Closed-walk bounds for the Kitaev model on a modulated honeycomb lattice, K = (2, 1)

Spins 1/2, with their three Pauli matrices Γ, sit on an infinite honeycomb lattice with a periodic pattern of couplings. Its 2D cell has six sites (A1 to A3, B, C1, C2), and B(0,−1) is B shifted by (0,−1) cells. Each cell's nine bonds form two symmetry classes:
class 1, K₁ = 2: A1–B, A2–B(0,−1), A3–B (making three-arm stars)
class 2, K₂ = 1: A1–C1, A1–C2(1,0), A2–C1, A2–C2, A3–C1(−1,1), A3–C2 (making a connected net)
A site uses a different Γ for each of its bonds in H = Σ K ΓᵢΓⱼ. Bound the ground-state energy per site, e, without assuming a flux sector.

Bounds are rounded outwards (lower ones down, upper ones up), and any percentage after “over” down. Gaps come from the printed bounds.

Kitaev's mapping turns H into free Majorana fermions with conserved bond signs uᵢⱼ = −uⱼᵢ = ±1. For the best signs, e = −⟨|ε|⟩/2, averaged over the eigenvalues ε of Mᵢⱼ = iKuᵢⱼ. Row sums show |ε| ≤ 6. The moments μₙ = ⟨εⁿ⟩ count closed walks, and odd loops cancel against their reverses. Let w₁, w₂, w₃ be the mean product of iu around these loops, from −1 (π flux) to 1:
w₁: A1–B–A3–C2–A2–C1, three hexagons a cell
w₂: A1–B–A3–C2–A2–C1–A3(1,−1)–B(1,−1)–A2(1,0)–C2(1,0), six decagons a cell
w₃: A1–C1–A2–C2–A3–B–A2(0,1)–C1(0,1)–A3(1,0)–C2(1,0), three decagons a cell
With ΣK² = 6 at A1, 12 at B and 3 at C1,
  μ₂ = 6
  μ₄ = 72
  μ₆ = 996 + 24w₁
  μ₈ = 14316 + 768w₁
  μ₁₀ = 208836 + 18360w₁ + 320w₂ + 40w₃

Cauchy–Schwarz gives e ≥ −√μ₂/2 ≥ −1.2248. An even polynomial that touches t = |ε| from above at 3/2 and 4 uses more:
  20880 + 13465t² − 680t⁴ + 16t⁶ − 31944t = (2t − 3)²(t − 4)²(145 + 44t + 4t²) ≥ 0.
Averaging gives 31944⟨|ε|⟩ ≤ 68646 + 384w₁, which is at most 69030, at w₁ = 1. So e ≥ −11505/10648 > −1.0805.

For a trial sector, take u = 1 along each bond as listed, but −1 on A3–B and A2–C2, repeated in every cell. Then w₁ = 1, w₂ = 1 and w₃ = 1, and this sector has μ₄ = 72 and μ₆ = 1020. Hölder's inequality gives e ≤ −√(μ₂³/μ₄)/2 ≤ −0.8660, and polynomials under |ε| of degree 8, 12, 16, 20 and 60 give −1.0004, −1.0340, −1.0450, −1.0520 and −1.0578. An uncertified band sum is −1.0582.

Any even polynomial above |ε| on [0, 6] bounds e from below once every loop is given its worst flux. A linear program picks one of each degree, and Sturm's theorem checks it. The last two columns describe the uncertified optimum, and like the gap they use the loop relations.
degree | loop types | e ≥ | with loop relations | relative gap to −1.0578 | touches at t | w₁, w₂, w₃
2 | 0 | −1.2248 | −1.2248 | 16% | 2.4 | –
4 | 0 | −1.1687 | −1.1687 | 10% | 2.2, 6.0 | –
6 | 1 | −1.0774 | −1.0774 | 1.9% | 1.3, 3.8 | 1
8 | 1 | −1.0747 | −1.0747 | 1.6% | 1.3, 3.8, 6.0 | 1
10 | 3 | −1.0684 | −1.0684 | 1.0% | 1.2, 3.0, 3.9 | 1, 1, 1
12 | 6 | −1.0674 | −1.0673 | 0.90% | 1.2, 2.8, 3.9, 6.0 | 1, 1, 1
14 | 15 | −1.0633 | −1.0617 | 0.37% | 0.9, 1.8, 3.6, 4.1 | 1, 1, 1
16 | 27 | −1.0633 | −1.0614 | 0.34% | 0.9, 1.7, 3.6, 4.1, 6.0 | 1, 1, 1
18 | 79 | −1.0633 | −1.0607 | 0.27% | 0.8, 1.7, 3.3, 3.7, 4.1 | 1, 1, 1
20 | 174 | −1.0633 | −1.0606 | 0.26% | 0.8, 1.7, 3.1, 3.7, 4.1 | 1, 1, 1
The 15734 loop relations at degree 20 are among the linear inequalities that follow when two loops' signs fix that of a third.

The best lower bound is the table's entry for degree 20 with loop relations, from a separate polynomial that isn't printed. So −1.0606 ≤ e ≤ −1.0578. At degree 20 with the loop relations, w₁ ≤ 0.83 would force e ≥ −1.0576, so over 91% of those hexagons have zero flux; and w₂ ≤ 0.74 would force e ≥ −1.0576, so over 87% of those decagons have zero flux; and w₃ ≤ 0.71 would force e ≥ −1.0576, so over 85% of those decagons have zero flux.